Projector identities for a valence-bond solid on a graph of five sites and five bonds

H is a sum over bonds i–j of polynomials in x = Sᵢ·Sⱼ (ħ = 1). Enclose its lowest eigenvalue E₀ for
  (a) spins 1, 1, 1, 5/2, 3/2, with x² + 3x on 1–2, 1–3; 2x² + 10x on 2–4, 3–4; 4x on 4–5
  (b) spins 1, 1, 1, 3/2, 1/2, with x² + 4x on 1–2, 1–3; 2x² + 8x on 2–4, 3–4; 4x on 4–5
  (c) spins 1, 1, 1, 5/2, 3/2, with x² + 5x on 1–2, 1–3; 2x² + 9x on 2–4, 3–4; 4x on 4–5

Bounds are rounded outwards (lower ones down, upper ones up). Percentages come from the rounded numbers as printed.

(a) On a bond of total spin S, x = [S(S+1) − sᵢ(sᵢ+1) − sⱼ(sⱼ+1)]/2, which gives each term's whole spectrum:
bonds | S | x | term
1–2, 1–3 | 0, 1, 2 | −2, −1, 1 | −2, −2, 4
2–4, 3–4 | 3/2, 5/2, 7/2 | −7/2, −1, 5/2 | −21/2, −8, 75/2
4–5 | 1, 2, 3, 4 | −21/4, −13/4, −1/4, 15/4 | −21, −13, −1, 15
The least values give E₀ ≥ 2·(−2) + 2·(−21/2) − 21 = −46.

Following Affleck, Kennedy, Lieb and Tasaki, split each spin s into 2s spins ½, put m singlets on each bond, and symmetrize each site. A bond then has S ≤ sᵢ + sⱼ − m. Expanding this state in coherent states shows that its ⟨x⟩ is (sᵢ + 1)(sⱼ + 1) times the mean of Ωᵢ·Ωⱼ for unit vectors with the weight Π(1 − Ωᵢ·Ωⱼ)ᵐ. On a bond in no loop, that mean is −m/(m + 2). On a loop of L single bonds it is (u + uᴸ⁻¹)/(1 + 3uᴸ), with u = −1/3. In the valence-bond state,
  1–2, 1–3: m = 1 and S ≤ 1, so (x + 2)(x + 1) = x² + 3x + 2 vanishes and the term is −2
  2–4, 3–4: m = 1 and S ≤ 5/2, so (2x + 7)(x + 1) = 2x² + 9x + 7 vanishes and the term is −7 + x, with ⟨x⟩ = 2·(7/2)·(−5/14) = −5/2
  4–5: m = 3 and S ≤ 1, so x = −21/4 and the term is −21
This gives ⟨H⟩ = 2·(−2) + 2·(−19/2) − 21 = −44.

Hence −46 ≤ E₀ ≤ −44, a gap of 17% of the combined range of the leftover multiples of x (12). Numerically (uncertified) E₀ ≈ −44.2790, so the lower bound has 86% of the slack.

(b) The spectra are
bonds | S | x | term
1–2, 1–3 | 0, 1, 2 | −2, −1, 1 | −4, −3, 5
2–4, 3–4 | 1/2, 3/2, 5/2 | −5/2, −1, 3/2 | −15/2, −6, 33/2
4–5 | 1, 2 | −5/4, 3/4 | −5, 3
The least values give E₀ ≥ 2·(−4) + 2·(−15/2) − 5 = −28.

In the valence-bond state,
  1–2, 1–3: m = 1 and S ≤ 1, so (x + 2)(x + 1) = x² + 3x + 2 vanishes and the term is −2 + x, with ⟨x⟩ = 2·2·(−5/14) = −10/7
  2–4, 3–4: m = 1 and S ≤ 3/2, so (2x + 5)(x + 1) = 2x² + 7x + 5 vanishes and the term is −5 + x, with ⟨x⟩ = 2·(5/2)·(−5/14) = −25/14
  4–5: m = 1 and S ≤ 1, so x = −5/4 and the term is −5
This gives ⟨H⟩ = 2·(−24/7) + 2·(−95/14) − 5 = −178/7 ≤ −25.4285.

Hence −28 ≤ E₀ ≤ −25.4285, a gap of 18% of the combined range of the leftover multiples of x (14). Numerically E₀ ≈ −25.5549, so the lower bound has 95% of the slack.

(c) The spectra are
bonds | S | x | term
1–2, 1–3 | 0, 1, 2 | −2, −1, 1 | −6, −4, 6
2–4, 3–4 | 3/2, 5/2, 7/2 | −7/2, −1, 5/2 | −7, −7, 35
4–5 | 1, 2, 3, 4 | −21/4, −13/4, −1/4, 15/4 | −21, −13, −1, 15
The least values give E₀ ≥ 2·(−6) + 2·(−7) − 21 = −47.

In the valence-bond state,
  1–2, 1–3: m = 1 and S ≤ 1, so (x + 2)(x + 1) = x² + 3x + 2 vanishes and the term is −2 + 2x, with ⟨x⟩ = 2·2·(−5/14) = −10/7
  2–4, 3–4: m = 1 and S ≤ 5/2, so (2x + 7)(x + 1) = 2x² + 9x + 7 vanishes and the term is −7
  4–5: m = 3 and S ≤ 1, so x = −21/4 and the term is −21
This gives ⟨H⟩ = 2·(−34/7) + 2·(−7) − 21 = −313/7 ≤ −44.7142.

Hence −47 ≤ E₀ ≤ −44.7142, a gap of 19% of the combined range of the leftover multiples of x (12). Numerically E₀ ≈ −44.7524, so the lower bound has 98% of the slack.